Testing the harmonic approximation for a quadratic-plus-quartic potential in two dimensions

(a) A particle in two dimensions has H = −∇² + V with V = r⁴/2 + r²/2 (ħ²/2m = 1). E₀ is its lowest energy. Let C be the estimate of E₀ from the harmonic approximation at the minimum of V. Prove or refute the claim E₀ ≥ C.
(b) As in (a), with V = r⁴/2 + r².

Bounds are rounded outwards (lower ones down, upper ones up), and in the proof C is rounded towards E₀. Gaps and percentages come from the rounded numbers as printed.

(a) The ground state has no node, so work among radial states. Here ∇²ψ = ψ″ + ψ′/r, with weight r.

V is least at r = 0, where V ≈ (1/2)r², a 2-dimensional oscillator. So C = 2√(1/2) = √2 < 1.415.

For real W(r), integrating ‖ψ′ + Wψ‖² by parts gives H = A†A + U, with A = d/dr + W and U = V + div W − W², where div W = W′ + W/r (it is enough to treat ψ that vanish near r = 0). As A†A ≥ 0, E₀ ≥ inf U, and a number lies under U if the difference can be written with no negative term. With W = ar, U = r⁴/2 + (1/2 − a²)r² + 2a, and inf U is largest near a = 1.17. For W = r,
  div W = 2 and W² = r²
  U = r⁴/2 − r²/2 + 2
  U − 15/8 = r⁴/2 − r²/2 + 1/8 = (1/2)(r² − 1/2)² ≥ 0
so E₀ ≥ 15/8 = 1.875. That exceeds C, so the claim is true here.

Upper bound. The mean energy of any trial state is at least E₀. The state ψ = e^(−ar²/2) has ⟨rⁿ⁺²⟩/⟨rⁿ⟩ = (n + 2)/(2a), and kinetic energy a. So ⟨H⟩ = a + 1/a² + 1/(2a), which has a minimum near a = 1.39, and a = 4/3 gives E₀ ≤ 4/3 + 9/16 + 3/8 = 109/48 < 2.271.

A more flexible state does better. Take ψ = (1 + r²/2)φ with φ = e^(−r²), so that ψ′/φ = −r³ − r. Averaging over the normalized φ², ⟨rⁿ⁺²⟩/⟨rⁿ⟩ = (n + 2)/4, so ⟨r²⟩ = 1/2, ⟨r⁴⟩ = 1/2, ⟨r⁶⟩ = 3/4 and ⟨r⁸⟩ = 3/2. Then
  norm = ⟨r⁴/4 + r² + 1⟩ = 1/8 + 1/2 + 1 = 13/8
  kinetic = ⟨r⁶ + 2r⁴ + r²⟩ = 3/4 + 1 + 1/2 = 9/4
  potential = ⟨r⁸/8 + 5r⁶/8 + r⁴ + r²/2⟩ = 3/16 + 15/32 + 1/2 + 1/4 = 45/32
and E₀ ≤ (9/4 + 45/32)/(13/8) = 9/4 = 2.25.

So 1.875 ≤ E₀ ≤ 2.250, a gap of 17% of the zero-point energy. Numerically (uncertified) E₀ ≈ 2.2489. On the same scale the lower bound misses it by 17%, and the upper bounds 2.271 and 2.250 by 0.98% and 0.049%. C ≈ 1.4142 lies below the numerical E₀ by 37% of that scale.

(b) V is least at r = 0, where V ≈ r², a 2-dimensional oscillator. So C = 2.

With W = ar, U = r⁴/2 + (1 − a²)r² + 2a, and inf U is largest near a = 1.32. For W = 4r/3,
  div W = 8/3 and W² = 16r²/9
  U = r⁴/2 − 7r²/9 + 8/3
  U − 7/3 = r⁴/2 − 7r²/9 + 1/3 = (1/2)(r² − 7/9)² + 5/162 ≥ 0
so E₀ ≥ 7/3 > 2.333. That exceeds C, so the claim is true here.

Upper bound. The state ψ = e^(−ar²/2) has ⟨rⁿ⁺²⟩/⟨rⁿ⟩ = (n + 2)/(2a), and kinetic energy a. So ⟨H⟩ = a + 1/a² + 1/a, which has a minimum near a = 1.52, and a = 3/2 gives E₀ ≤ 3/2 + 4/9 + 2/3 = 47/18 < 2.612.

A more flexible state does better. Take ψ = (1 + r²/3)φ with φ = e^(−r²), so that ψ′/φ = −2r³/3 − 4r/3. Averaging over the normalized φ², ⟨rⁿ⁺²⟩/⟨rⁿ⟩ = (n + 2)/4, so ⟨r²⟩ = 1/2, ⟨r⁴⟩ = 1/2, ⟨r⁶⟩ = 3/4 and ⟨r⁸⟩ = 3/2. Then
  norm = ⟨r⁴/9 + 2r²/3 + 1⟩ = 1/18 + 1/3 + 1 = 25/18
  kinetic = ⟨4r⁶/9 + 16r⁴/9 + 16r²/9⟩ = 1/3 + 8/9 + 8/9 = 19/9
  potential = ⟨r⁸/18 + 4r⁶/9 + 7r⁴/6 + r²⟩ = 1/12 + 1/3 + 7/12 + 1/2 = 3/2
and E₀ ≤ (19/9 + 3/2)/(25/18) = 13/5 = 2.6.

So 2.333 ≤ E₀ ≤ 2.600, a gap of 10% of the zero-point energy. Numerically (uncertified) E₀ ≈ 2.5984. On the same scale the lower bound misses it by 10%, and the upper bounds 2.612 and 2.600 by 0.52% and 0.062%. C = 2 lies below the numerical E₀ by 23% of that scale.